Sums of squares for the gap of an anisotropic spin-½ ladder with an exact ground state

On an infinite chain with the rung singlet |s⟩ and the rung triplets |+⟩, |0⟩, |−⟩, Ω has amplitudes ⋯A(s₁)A(s₂)⋯, where
A(s) = [[3,0], [0,3]]
A(+) = [[0,2], [0,0]]
A(0) = [[3,0], [0,−3]]
A(−) = [[0,0], [−1,0]]
In H = Σhᵢ, each h = P₁ + P₂ + P₃ + 2P₄ + P₅ acts on 2 adjacent sites. The P's project on the spans of these orthogonal vectors (squared norms in brackets):
P₁: φ₁ = |++⟩ (1)
P₂: φ₂ = |−−⟩ (1)
P₃: φ₃ = |ss⟩ − |00⟩ (2); φ₄ = |s0⟩ − |0s⟩ (2); φ₅ = |ss⟩ + 9|+−⟩ + |00⟩ + 9|−+⟩ (164); φ₆ = |s0⟩ + 9|+−⟩ + |0s⟩ − 9|−+⟩ (164)
P₄: φ₇ = |s+⟩ − |+s⟩ (2); φ₈ = |+0⟩ + |0+⟩ (2); φ₉ = |s+⟩ + |+s⟩ + |+0⟩ − |0+⟩ (4)
P₅: φ₁₀ = |s−⟩ + |0−⟩ (2); φ₁₁ = |−s⟩ − |−0⟩ (2); φ₁₂ = |s−⟩ − |0−⟩ − |−s⟩ − |−0⟩ (4)
Bound the bulk gap Δ.

All bounds are rounded outwards (lower ones down, upper ones up). The percentage width comes from the printed bounds, as does the factor after “at least”, which is rounded down.

The entries of A(s₁)A(s₂) give the 2-site states that occur in Ω:
(1,1): 9|ss⟩ + 9|s0⟩ − 2|+−⟩ + 9|0s⟩ + 9|00⟩
(1,2): 6|s+⟩ + 6|+s⟩ − 6|+0⟩ + 6|0+⟩
(2,1): −3|s−⟩ + 3|0−⟩ − 3|−s⟩ − 3|−0⟩
(2,2): 9|ss⟩ − 9|s0⟩ − 9|0s⟩ + 9|00⟩ − 2|−+⟩
They span 4 of 16 dimensions. Products of length 1 span all 2×2 matrices and 2 sites have exactly 4 zero-energy states. So on any longer stretch those differ only by their end indices, and Ω is the infinite chain's only one.

The transfer map E(X) = ΣA(s)XA(s)ᵀ is [[18,4], [1,18]] on X₁₁,X₂₂ and 0 on X₁₂ (likewise transposed). From x²(x − 16)(x − 20) = 0 its top eigenvalue is λ = 20, with left eigenvector L = diag(1, 2) and right R = diag(2, 1). The next in modulus is 16, so the correlation length is 4.48.

Upper bound. Superpose, with phases zˣ = e^(ikx), the states in which site x has B in place of A, where B(s) = 3e₁₁, B(+) = 0, B(0) = 3e₁₁, B(−) = −e₂₁ in matrix units eᵢⱼ. A term of H feels only the copies with B under it, and each φ with N ≠ 0 contributes:
φ | N = ⟨φ|BA + zAB⟩ | weight × tr(N†LNR)/‖φ‖²
φ₅ | 18e₁₁ − 18e₂₂ | 324/41
φ₆ | 18e₁₁ + 18e₂₂ | 324/41
φ₇ | 6e₁₂ | 36
φ₈ | 6e₁₂ | 36
φ₁₂ | 6e₂₁ | 36
The sum 5076/41, over λ²tr(LR) = 1600, is the energy per site: 0.07738 at k = 0. Less their component 1/2 along Ω, copies 0,1,2,3 sites apart overlap by 1/4, 1/5, 4/25, 16/125, and the Fourier sum of all overlaps is the squared norm per site, 9/4. So Δ ≤ 0.0344. The single mode Σₓe^(ikx)(Oₓ − ⟨O⟩)Ω with O = |s⟩⟨0| and k = 0 gives 0.223. Optimizing B on 1, 2, 3, 4 sites (12, 48, 192, 768 parameters, 3 s) gives Δ ≤ 141/4100, 0.0341, 0.0340, 0.0340 at k = 0.

Lower bounds. Let εₘ be the least nonzero level of m consecutive terms with open ends. Terms more than 1 apart commute, so their products are ≥ 0, and ‖h‖ ≤ 2. Squaring the block and adding its translates, as Knabe did, then gives Δ ≥ (mεₘ − 2)/(m − 1), which no length below makes positive. More flexibly, a semidefinite program makes Σᵢⱼhᵢhⱼ/(m − |i − j|) − γΣhᵢ/m + Y⊗1 − 1⊗Y ≥ 0 on the block, where Y acts on the excited states of m − 1 terms, within each class of strings that they connect. Over all translates Y cancels and only distant products are missing, so H² ≥ γH and Δ ≥ γ.
m | largest matrix | εₘ ≥ | unknowns in Y | γ | seconds
2 | 20 | 21/41 | 24 | 0.0274 | 0.05
3 | 70 | 0.3113 | 425 | 0.0300 | 0.2
4 | 252 | 0.2131 | 6312 | 0.0314 | 50

What mattered at m = 3. Each version of that inequality is limited by a worst block state (uncertified), whose products at distance 0, 1, … add up to about the best γ, in units of its energy. With Y = 0 it has 25, 50, 25% of its energy on successive terms, whereas Y forces equal shares.
version | % of its energy in the leading parts of h | products by distance | γ
Y = 0 | P₄: 97, P₃: 3, the rest: <1 | 1.973, −2.053, 0.001 | none
no products beyond distance 1 | P₃: 60, P₄: 27, P₅: 13 | 1.2665, −1.2380 | 0.0284
full | P₃: 60, P₄: 27, P₅: 13 | 1.2685, −1.2400, 0.0016 | 0.0300
The best trial state puts ≈0, ≈0, 19, 54, 27% of its energy in P₁, P₂, P₃, P₄, P₅.

So 0.0314 ≤ Δ ≤ 0.0340, a width of 7.6% of the upper bound. The level ε₄ exceeds Δ by a factor of at least 6.2. A ring of 7 sites has gap 0.0319 (uncertified).